Positive operators on three qubits: is (A + B)² ≥ A²?

X, Y, Z are Pauli matrices, and a string is a product of them. Show that A and B are nonnegative, and decide whether (A + B)² ≥ A², as it would be for numbers.
  (a) A = 6 + X₂ − 4Z₁Z₂ − Z₁Z₃; B = 6 + 4Z₁Z₂ − 4Y₂Y₃
  (b) A = 7 − 4X₂ + 4Z₁Z₂ + Z₁Z₃; B = 4 − Z₁Z₂ + 3Y₂Y₃
  (c) A = 8 + X₂ + 3Z₁Z₂ − 4Z₁Z₃; B = 4 + 2Z₁Z₂ − 3Y₂Y₃
  (d) A = 7 + 4X₂ + 3Z₁Z₂ − Z₁Z₃; B = 5 + 3Z₁Z₂ − 3Y₂Y₃

Bounds are rounded outwards (lower ones down, upper ones up).

(a) A sum Σ aP of mutually anticommuting strings squares to Σ a², so it is at least −√(Σ a²). Splitting the terms into such groups,
  X₂ − 4Z₁Z₂ ≥ −√(1 + 16) = −√17
  −Z₁Z₃ ≥ −1
and A ≥ 5 − √17 ≥ 0.87. Likewise
  4Z₁Z₂ − 4Y₂Y₃ ≥ −√(16 + 16) = −4√2
and B ≥ 6 − 4√2 ≥ 0.34. If A and B commuted, that would settle it. But AB − BA = −8iZ₁Y₂ − 8iZ₂Y₃ − 32iZ₁X₂Y₃ − 8iZ₁Y₂X₃.

Anticommuting pairs drop out of the symmetric product: AB + BA = 40 + 12X₂ − 8Z₂Z₃ − 12Z₁Z₃ − 48Y₂Y₃, and B² = 68 + 48Z₁Z₂ − 48Y₂Y₃. The question is whether M = (A + B)² − A² = AB + BA + B² = 108 + 4H is nonnegative, where H = 3X₂ − 2Z₂Z₃ − 3Z₁Z₃ − 24Y₂Y₃ + 12Z₁Z₂.

Take the state (unnormalized, with Z = 1 on ↑):
  5|↑↑↑⟩ − |↑↑↓⟩ − 2|↑↓↑⟩ − 7|↑↓↓⟩ on sites 1, 2 and 3, with ⟨X₂⟩ = −6/79, ⟨Z₁Z₂⟩ = −27/79, ⟨Z₁Z₃⟩ = −21/79, ⟨Y₂Y₃⟩ = 74/79, ⟨Z₂Z₃⟩ = 69/79
This gives ⟨H⟩ = 3·(−6/79) − 2·(69/79) − 3·(−21/79) − 24·(74/79) + 12·(−27/79) = −2193/79 ≤ −27.7594. Then ⟨M⟩ = 108 + 4·(−2193/79) = −240/79 ≤ −3.0379, so the inequality is false. M's least eigenvalue (uncertified) is about −3.400.

(b) Grouping the terms,
  −4X₂ + 4Z₁Z₂ ≥ −√(16 + 16) = −4√2
  Z₁Z₃ ≥ −1
and A ≥ 6 − 4√2 ≥ 0.34. Likewise
  −Z₁Z₂ + 3Y₂Y₃ ≥ −√(1 + 9) = −√10
and B ≥ 4 − √10 ≥ 0.83. But AB − BA = −8iZ₁Y₂ − 24iZ₂Y₃ − 24iZ₁X₂Y₃ − 6iZ₁Y₂X₃.

Now AB + BA = 48 − 32X₂ + 18Z₁Z₂ − 2Z₂Z₃ + 8Z₁Z₃ + 42Y₂Y₃, and B² = 26 − 8Z₁Z₂ + 24Y₂Y₃. The question is whether M = AB + BA + B² = 74 + 2H is nonnegative, where H = −16X₂ + 5Z₁Z₂ − Z₂Z₃ + 4Z₁Z₃ + 33Y₂Y₃.

Take these blocks side by side:
  |↑⟩ on site 1, with ⟨Z₁⟩ = 1
  4|↑↑⟩ + 3|↑↓⟩ − |↓↑⟩ + 6|↓↓⟩ on sites 2 and 3, with ⟨X₂⟩ = 14/31, ⟨Z₂⟩ = −6/31, ⟨Z₃⟩ = −14/31, ⟨Y₂Y₃⟩ = −27/31, ⟨Z₂Z₃⟩ = 21/31
A term's mean is the product of its parts' means in the blocks. This gives ⟨H⟩ = −16·(14/31) + 5·(−6/31) − 21/31 + 4·(−14/31) + 33·(−27/31) = −1222/31 ≤ −39.4193. Then ⟨M⟩ = 74 + 2·(−1222/31) = −150/31 ≤ −4.8387, so the inequality is false. M's least eigenvalue is about −4.911.

(c) Grouping the terms,
  X₂ + 3Z₁Z₂ ≥ −√(1 + 9) = −√10
  −4Z₁Z₃ ≥ −4
and A ≥ 4 − √10 ≥ 0.83. Likewise
  2Z₁Z₂ − 3Y₂Y₃ ≥ −√(4 + 9) = −√13
and B ≥ 4 − √13 ≥ 0.39. But AB − BA = −4iZ₁Y₂ − 6iZ₂Y₃ + 18iZ₁X₂Y₃ − 24iZ₁Y₂X₃.

Now AB + BA = 76 + 8X₂ + 56Z₁Z₂ − 16Z₂Z₃ − 32Z₁Z₃ − 48Y₂Y₃, and B² = 29 + 16Z₁Z₂ − 24Y₂Y₃. The question is whether M = AB + BA + B² = 105 + 8H is nonnegative, where H = X₂ + 9Z₁Z₂ − 2Z₂Z₃ − 4Z₁Z₃ − 9Y₂Y₃.

Take these blocks side by side:
  |↓⟩ on site 1, with ⟨Z₁⟩ = −1
  |↑↑⟩ + 7|↑↓⟩ + 2|↓↑⟩ − |↓↓⟩ on sites 2 and 3, with ⟨X₂⟩ = −2/11, ⟨Z₂⟩ = 9/11, ⟨Z₃⟩ = −9/11, ⟨Y₂Y₃⟩ = 6/11, ⟨Z₂Z₃⟩ = −51/55
This gives ⟨H⟩ = −2/11 + 9·(−1)·(9/11) − 2·(−51/55) − 4·(−1)·(−9/11) − 9·(6/11) = −763/55 ≤ −13.8727. Then ⟨M⟩ = 105 + 8·(−763/55) = −329/55 ≤ −5.9818, so the inequality is false. M's least eigenvalue is about −6.097.

(d) Grouping the terms,
  4X₂ + 3Z₁Z₂ ≥ −√(16 + 9) = −5
  −Z₁Z₃ ≥ −1
and A ≥ 1. Likewise
  3Z₁Z₂ − 3Y₂Y₃ ≥ −√(9 + 9) = −3√2
and B ≥ 5 − 3√2 ≥ 0.75. But AB − BA = −24iZ₁Y₂ − 24iZ₂Y₃ + 18iZ₁X₂Y₃ − 6iZ₁Y₂X₃.

Now AB + BA = 88 + 40X₂ + 72Z₁Z₂ − 6Z₂Z₃ − 10Z₁Z₃ − 42Y₂Y₃, and B² = 43 + 30Z₁Z₂ − 30Y₂Y₃. The question is whether M = AB + BA + B² = 131 + 2H is nonnegative, where H = 20X₂ + 51Z₁Z₂ − 3Z₂Z₃ − 5Z₁Z₃ − 36Y₂Y₃.

Take the state:
  |↓↑↑⟩ + 4|↓↑↓⟩ + |↓↓↑⟩ − |↓↓↓⟩ on sites 1, 2 and 3, with ⟨X₂⟩ = −6/19, ⟨Z₁Z₂⟩ = ⟨Z₂Z₃⟩ = −15/19, ⟨Z₁Z₃⟩ = 15/19, ⟨Y₂Y₃⟩ = 10/19
This gives ⟨H⟩ = 20·(−6/19) + 51·(−15/19) − 3·(−15/19) − 5·(15/19) − 36·(10/19) = −1275/19 ≤ −67.1052. Then ⟨M⟩ = 131 + 2·(−1275/19) = −61/19 ≤ −3.2105, so the inequality is false. M's least eigenvalue is about −3.248.